Is there a gap in a four-state chain with the moves 01 ↔ 10, 03 ↔ 12 ↔ 21 and 23 ↔ 32?

Each site of an infinite chain has the states |0⟩, |1⟩, |2⟩, |3⟩, and H = Σhᵢ, where hᵢ acts on 2 consecutive sites as 3P₁ + P₂ + P₃ + P₄, with orthogonal projectors on
P₁: |01⟩ − |10⟩
P₂: 2|03⟩ − |12⟩ − |21⟩
P₃: |23⟩ − |32⟩
P₄: the span of |11⟩, |13⟩, |20⟩
Bound Δ, the infimum of the positive spectrum over all finite defects and domain walls between zero-energy states.

Lower bounds on the levels εₘ are rounded down.

The moves conserve the counts N(1) − N(2) and N(1) + N(3). Up to period 3, the repeating patterns on which no term acts are 0, 2 and 3.

On 3 sites, h₁+h₂ splits the strings on which it acts into connected classes. Those with the lowest nonzero levels are:
013 031 103 112 121 211: [[15,0,−9,0,0,0], [0,4,0,0,−2,−2], [−9,0,13,−2,−2,0], [0,0,−2,7,1,0], [0,−2,−2,1,2,1], [0,−2,0,0,1,7]]/6, characteristic polynomial 72x⁶ − 576x⁵ + 1594x⁴ − 2004x³ + 1181x² − 282x + 12, eigenvalues 0.0535, 0.576, 0.736, 1.30, …
023 032 122 203 212 221: [[3,−3,0,0,0,0], [−3,7,−2,0,−2,0], [0,−2,1,0,1,0], [0,0,0,10,−2,−2], [0,−2,1,−2,2,1], [0,0,0,−2,1,1]]/6, characteristic polynomial x²(36x⁴ − 144x³ + 179x² − 70x + 7), eigenvalues 0 (×2), 0.152, 0.444, 1.56, 1.85
030 120 201 210: [[4,−2,0,−2], [−2,7,0,1], [0,0,15,−9], [−2,1,−9,10]]/6, characteristic polynomial 12x⁴ − 72x³ + 121x² − 70x + 12, eigenvalues 0.303, 0.651, 1.39, 3.66
033 123 132 213: [[4,−2,0,−2], [−2,4,−3,1], [0,−3,9,0], [−2,1,0,7]]/6, characteristic polynomial 12x⁴ − 48x³ + 63x² − 30x + 4, eigenvalues 0.216, 0.632, 1.37, 1.78
223 232 322 (and 1 more with this spectrum): [[1,−1,0], [−1,2,−1], [0,−1,1]]/2, eigenvalues 0, 1/2, 3/2
230 320: [[1,−1], [−1,3]]/2, characteristic polynomial 2x² − 4x + 1, eigenvalues (2 − √2)/2, (2 + √2)/2

Lower bounds. Let εₘ be the least nonzero level of m consecutive terms with open ends. Terms more than 1 apart commute, so their products are ≥ 0, and ‖h‖ ≤ 3. Squaring the block and adding its translates, as Knabe did, then gives Δ ≥ (mεₘ − 3)/(m − 1), which no length below makes positive. A semidefinite program also looks for a γ for which H² − γH splits into positive m-term pieces and positive distant products, so Δ ≥ γ.
m | largest matrix | εₘ ≥ | in the class of | unknowns in the program | γ | seconds
2 | 6 | 0.0534 | 013 | 6 | fails (≈ −0.88) | 0.04
3 | 20 | 0.0203 | 0033 | 87 | fails (≈ −0.12) | 0.1
4 | 50 | 0.0106 | 00233 | – | not run | 0.1
5 | 175 | 0.00648 | 002233 | – | not run | 0.4

Upper bounds. H maps a finite defect in such patterns only to other shapes and positions of it, and any positive level among these is at least Δ (z is the Bloch phase per step, tried at ±1). A search of hundreds of defects for low levels gave these examples:
- …222 000… cannot move. On it H = 1.
- …000 1 000… only hops, in steps of 1. On it 2H = 6 − 3z − 3z⁻¹. Its rank is 0 at z = 1 but 1 at z = −1. So a band rises continuously from zero, as about 1.5 times the squared change in wave number.

Hence Δ = 0, and no block of any length could give a positive bound.